When do the charges 9 and −10 bind the state (1,1,1)?

An electron in ℝ³ has H = −½Δ − 9/r_A + 10/r_B in atomic units, with A and B fixed R apart. In ξ = (r_A+r_B)/R and η = (r_B−r_A)/R, that state has axial angular momentum m = 1, one node in ξ and one node in η. We enclose the critical distance R* beyond which its energy E is negative.

Bounds are rounded outwards (lower ones down, upper ones up). Gaps and percentages come from the printed bounds, and the last table's shares are rounded down.

Far apart it is A's n = 4 parabolic state with n₁ = 1 and n₂ = 1, and E ≈ −81/32 + 10/R, whose first two terms cancel at R = 320/81. By scaling, a level once bound stays so as R grows. At zero energy, 2r_Ar_B·H splits into X = −∂(ξ²−1)∂ + 1/(ξ²−1) + Rξ and Y = −∂(1−η²)∂ + 1/(1−η²) − 19Rη. The state is bound exactly when X's second eigenvalue α and Y's second β have α + β < 0.
Put κ² = 2R and x = κ(ξ−1). Expand in Laguerre functions, f = √x e^(−x/2) Σ cₖLₖ⁽¹⁾(x), whose squared norms go as the binomials C(k+1,1). X is the diagonal κ(2k+2) + κ²/2 + ¼, plus D†D with D = x d/dx + ½, minus 0.5κ/(x+2κ). D†D is a sum of squares, Σ ¼C(k+1,1)[k·cₖ₋₁ − (k+2)cₖ₊₁]². The last term is −1/4 plus more squares, since f²x/(x+2κ) is the minimum of (f−d)² + xd²/(2κ) over a second series d with coefficients dₖ. On series Σ (2l+1)uₗPₗ⁽¹⁾(η) of associated Legendre functions, Y has the form Σ C(l+1,2)[(2l+1)(l²+l−19R)uₗ² + 19R(l+2)(uₗ−uₗ₊₁)²]. Dropping squares lowers every eigenvalue, setting coefficients to zero raises it, and the negative pivots of Gaussian elimination count a form's negative eigenvalues. Forms are shown rounded, but their pivots come from the exact ones.

Take κ = 2.3, so R = 2.645, and drop the squares that reach k ≥ 4 or l ≥ 10. X − 13 leaves a tail ≥ 12.6 and
−5.755c₀² − 2.31c₁² + 10.34c₂² + 32.18c₃² + 0.25(2c₁)² + 0.5(c₀ − 3c₂)² + 0.75(2c₁ − 4c₃)² + 0.25(c₀ − d₀)² + 0.5(c₁ − d₁)² + 0.75(c₂ − d₂)² + (c₃ − d₃)² + 0.1087(d₀ − d₁)² + 0.3261(d₁ − d₂)² + 0.6522(d₂ − d₃)²,
with the pivots 0.359 (d₀), −5.18 (c₀), 0.903 (d₁), 1.91 (c₁), 1.59 (d₂), 15.7 (c₂), 1.38 (d₃), 25.1 (c₃), so α ≥ 13. Y + 13 leaves a tail ≥ 72.7 and this matrix:
l | diagonal | to l+1 | pivot
1 | 45 | −150.8 | 45.0
2 | 285 | −603.1 | −220
3 | 1050 | −1508 | 2702
4 | 2970 | −3015 | 2129
5 | 7095 | −5277 | 2824
6 | 15015 | −8443 | 5156
7 | 28980 | −12664 | 15154
8 | 52020 | −18092 | 41436
9 | 63189 | – | 55290
With one negative pivot, β ≥ −13, so R* ≥ 2.645.

Take κ = 2.4, so R = 2.88, and zero the coefficients with k ≥ 4 or l ≥ 10. X − 14.5 leaves the form
−6.82c₀² − 4.04c₁² + 8.34c₂² + 30.32c₃² + 0.25(2c₁)² + 0.5(c₀ − 3c₂)² + 0.75(2c₁ − 4c₃)² + (3c₂)² + 1.25(4c₃)² + 0.25(c₀ − d₀)² + 0.5(c₁ − d₁)² + 0.75(c₂ − d₂)² + (c₃ − d₃)² + 0.1042(d₀ − d₁)² + 0.3125(d₁ − d₂)² + 0.625(d₂ − d₃)² + 1.042d₃²,
with the pivots 0.354 (d₀), −6.25 (c₀), 0.887 (d₁), 0.178 (c₁), 1.40 (d₂), 22.6 (c₂), 2.38 (d₃), −170 (c₃), so α < 14.5. Y + 14.5 leaves this matrix:
l | diagonal | to l+1 | pivot
1 | 49.5 | −164.2 | 49.5
2 | 307.5 | −656.6 | −237
3 | 1113 | −1642 | 2933
4 | 3105 | −3283 | 2186
5 | 7343 | −5746 | 2412
6 | 15425 | −9193 | 1737
7 | 29610 | −13789 | −19046
8 | 52938 | −19699 | 62922
9 | 89348 | – | 83180
With 2 negative pivots, β < −14.5, so R* < 2.88.

With R tuned, longer cuts close in on R*:
Laguerre terms | Legendre terms | R* ≥ | R* < | gap/R* | time
3 | 3 | 1.53 | none | – | 7 ms
3 | 5 | 2.11 | 3.35 | 44% | 8 ms
3 | 7 | 2.61 | 2.86 | 8.9% | 8 ms
4 | 9 | 2.792 | 2.809 | 0.61% | 10 ms
6 | 9 | 2.8046 | 2.8064 | 0.064% | 10 ms
9 | 11 | 2.805929 | 2.806026 | 0.0035% | 20 ms
13 | 11 | 2.8060033 | 2.8060054 | 7.5×10⁻⁵% | 30 ms
The estimate 320/81 was 41% too large.

Past 2.81, separation at E < 0 encloses the energy:
R | E | share of −81/32, at least | large-R series
3.1 | [−0.0869, −0.0868] | 3.4% | 0.695
3.6 | [−0.262, −0.261] | 10% | 0.247
4.5 | [−0.570, −0.569] | 22% | −0.309
5.6 | [−0.878, −0.877] | 34% | −0.746
8.4 | [−1.38, −1.37] | 54% | −1.34
14 | [−1.83, −1.82] | 71% | −1.82